Exactly solvable pieces for the SU(5) Heisenberg model on the J₁–J₂ diamond lattice, J = (1, 1/3)

SU(5) spins, each with five colours, sit on the infinite J₁–J₂ diamond lattice. Its 3D cell has two sites (A1, A2), and A2(1,0,0) is A2 shifted by (1,0,0) cells. Each cell's 16 bonds form two symmetry classes:
class 1, J₁ = 1: A1–A2, A1–A2(1,0,0), A1–A2(0,1,0), A1–A2(0,0,−1) (first neighbours, making a connected net)
class 2, J₂ = 1/3: A1–A1(1,0,0), A1–A1(0,1,0), A1–A1(0,0,1), A1–A1(1,−1,0), A1–A1(1,0,1), A1–A1(0,1,1), A2–A2(1,0,0), A2–A2(0,1,0), A2–A2(0,0,1), A2–A2(1,−1,0), A2–A2(1,0,1), A2–A2(0,1,1) (second neighbours, making separate nets)
H = Σ J Pᵢⱼ counts each bond once, and Pᵢⱼ swaps two sites' colours. Bound the ground-state energy per site, e.

Decimal bounds are rounded outwards (lower ones down, upper ones up). Gaps and percentages come from the printed numbers.

Let pₖ be the mean of ⟨P⟩ over class k. The classes have 2 and 6 bonds per site, so e = 2p₁ + 2p₂. An operator inequality on a small piece, averaged over its symmetry copies, constrains p₁ and p₂ in any state. Minimizing e under such constraints gives a lower bound. A piece's sites are numbered as listed. The sum C of all swaps within a set equals Σ (column − row) over the boxes of its Young diagram, which has at most five rows, and subsets' diagrams combine by the Littlewood–Richardson rule. Diagrams are given by row lengths, in the order of the C terms.

Single bonds allow −1 ≤ p₁, p₂ ≤ 1, so e ≥ −4, with the optimum p = (−1, −1).

Stars.
(a) On the 16-arm star {A1, A2, A1(1,0,0), A1(−1,0,0), A1(0,1,0), A1(0,−1,0), A1(0,0,1), A1(0,0,−1), A2(1,0,0), A2(0,1,0), A2(0,0,−1), A1(1,−1,0), A1(−1,1,0), A1(1,0,1), A1(−1,0,−1), A1(0,1,1), A1(0,−1,−1)}, the sum of the 16 swaps = C(1…17) − C(2…17) has minimum −4, at [4⁴,1] [4⁴] (C = −4, 0), [5,4,4,3,1] [5,4,4,3] (C = 0, 4), [5,5,3,3,1] [5,5,3,3] (C = 2, 6) and others, and next −3. Its four class-1 and twelve class-2 bonds give 4p₁ + 12p₂ ≥ −4, which the last optimum's −16 violates.
By p₁ ≥ −1 and (a), e = (4/3)p₁ + (1/6)(4p₁ + 12p₂) ≥ −4/3 − 2/3 = −2, now at p = (−1, 0).

Simplices gain nothing, as p = (−1, 0) still satisfies all 4 inequalities kept for these pieces, which aren't listed here.

Complete multipartite pieces.
(b) On the complete bipartite graph of 2 + 6 sites {A1, A2, A1(−1,0,0), A1(0,−1,0), A1(0,0,1), A2(1,0,0), A2(0,1,0), A2(0,0,−1)}, P₁₃+P₁₄+P₁₅+P₁₆+P₁₇+P₁₈+P₂₃+P₂₄+P₂₅+P₂₆+P₂₇+P₂₈ = C(1…8) − C(3…8) − C(1,2) has minimum −6, at [2³,1,1] [2³] [1,1] (C = −10, −3, −1), [3,2,1³] [3,2,1] [1,1] (C = −7, 0, −1), [4,1⁴] [4,1,1] [1,1] (C = −4, 3, −1) and others, and next −5. Its six class-1 and six class-2 bonds give 6p₁ + 6p₂ ≥ −6, which the last optimum's −6 just meets.
They gain nothing, as p = (−1, 0) still satisfies all 5 inequalities kept for these pieces. The others aren't listed here.

Pieces with weighted inner bonds.
(c) On the 5-site simplex {A1, A2, A2(1,0,0), A2(0,1,0), A2(0,0,−1)}, 4(P₁₂+P₁₃+P₁₄+P₁₅) − (P₂₃+P₂₄+P₂₅+P₃₄+P₃₅+P₄₅) = 4C(1…5) − 5C(2…5) has minimum −10, at [1⁵] [1⁴] (C = −10, −6), [2,1³] [2,1,1] (C = −5, −2), [3,1,1] [3,1] (C = 0, 2) and others, and next −8. Its bonds 1–2, 1–3, 1–4, 1–5 (class 1) and 2–3, 2–4, 2–5, 3–4, 3–5, 4–5 (class 2), counted with their weights, give 16p₁ − 6p₂ ≥ −10, which the last optimum's −16 violates.
By (a) and (c), e = (11/54)(4p₁ + 12p₂) + (2/27)(16p₁ − 6p₂) ≥ −22/27 − 20/27 = −14/9, now at p = (−2/3, −1/9).

Trial states give upper bounds.
A group of n sites, antisymmetrized in n colours, has P = −1 inside. Between groups of n and m sites with s colours in common, ⟨P⟩ = s/(nm).
Colour {A1, A2(1,0,0), A2(0,1,0), A2(0,0,−1)} with 1,2,3,4 and {A2, A1(−1,0,0), A1(0,−1,0), A1(0,0,1)} with 1,2,3,5, and repeat by (1,1,1), (1,−1,1) and (1,−1,−1). Then p₁ = (6 × (−1) + 10 × 3/16)/16 = −33/128 and p₂ = (6 × (−1) + 24 × 3/16 + 18 × 1/4)/48 = 1/16, so e ≤ −25/64 < −0.3906.
Colour {A1, A2, A2(1,0,0), A2(0,1,0), A2(0,0,−1)} with 1,2,3,4,5 and {A1(0,0,1), A2(0,0,1), A1(−1,0,1), A1(0,−1,1), A1(0,0,2)} with 1,2,3,4,5, and repeat by (1,0,2), (1,−1,−1) and (0,2,1). Then p₁ = (8 × (−1) + 12 × 1/5)/20 = −7/25 and p₂ = (12 × (−1) + 48 × 1/5)/60 = −1/25, so e ≤ −16/25 = −0.64.
Random colours have e = 4/5, and the second state gains 36/25 on that.

Each row keeps the pieces above it, except in the last column. Gaps run from the exact fractions above to the −16/25 of the second state, relative to that gain.
pieces added | inequalities kept for these pieces (the strongest for each left side) | e ≥ | gap | e ≥ from these and single bonds
single bonds | 4 | −4.0000 | 233% | −4.0000
stars | 4 | −2.0000 | 94% | −2.0000
simplices | 4 | −2.0000 | 94% | −4.0000
complete multipartite pieces | 5 | −2.0000 | 94% | −2.0000
pieces with weighted inner bonds | 67 | −1.5556 | 64% | −2.6467
The last column also rests on:
  4p₁ + 15p₂ ≥ −11, from weights 2 (1–3, 1–4, 1–5, 1–6, 1–7, 2–3, 2–4, 2–5, 2–6, 2–7) and −1 (1–2) on the 7-site piece {A1, A1(1,0,0), A1(0,1,0), A1(0,0,−1), A2(1,0,0), A1(1,−1,0), A1(1,0,1)}
  33p₁ + 24p₂ ≥ −39, from weights 6 (1–3, 1–4, 1–5, 1–6, 1–7, 1–8, 2–3, 2–4, 2–5, 2–6, 2–7, 2–8), −2 (3–4, 3–5, 4–5, 6–7, 6–8, 7–8) and −3 (1–2) on the 8-site piece {A1, A2, A1(−1,0,0), A1(0,−1,0), A1(0,0,1), A2(1,0,0), A2(0,1,0), A2(0,0,−1)}
  for complete multipartite pieces, e = (1/3)(6p₁ + 6p₂) ≥ −2
  for pieces with weighted inner bonds, e = (6/133)(4p₁ + 15p₂) + (22/399)(33p₁ + 24p₂) ≥ −66/133 − 286/133 = −352/133
Of the inequalities kept in all rows together, 75 aren't printed above, as no bound in the table needs them.

So −1.5556 ≤ e ≤ −0.6400. The second state leaves slack 12/5 in (a) and 144/25 in (c). Multiplied by 11/54 and 2/27, that is 53% and 47% of the gap of 206/225. With e ≤ −16/25, single bonds and the lettered inequalities force −0.667 ≤ p₁ ≤ 0.020; −0.340 ≤ p₂ ≤ 0.222.

Varying J₂ alone also uses:
  12p₂ ≥ −4, from equal weights on the twelve-arm star {A1, A1(1,0,0), A1(−1,0,0), A1(0,1,0), A1(0,−1,0), A1(0,0,1), A1(0,0,−1), A1(1,−1,0), A1(−1,1,0), A1(1,0,1), A1(−1,0,−1), A1(0,1,1), A1(0,−1,−1)}
The bound is then a broken line:
J₂ | optimal p | e ≥
0 to 1 | (−2/3, −1/9) | −4/3 − (2/3)J₂
1 to 2 | (0, −1/3) | −2J₂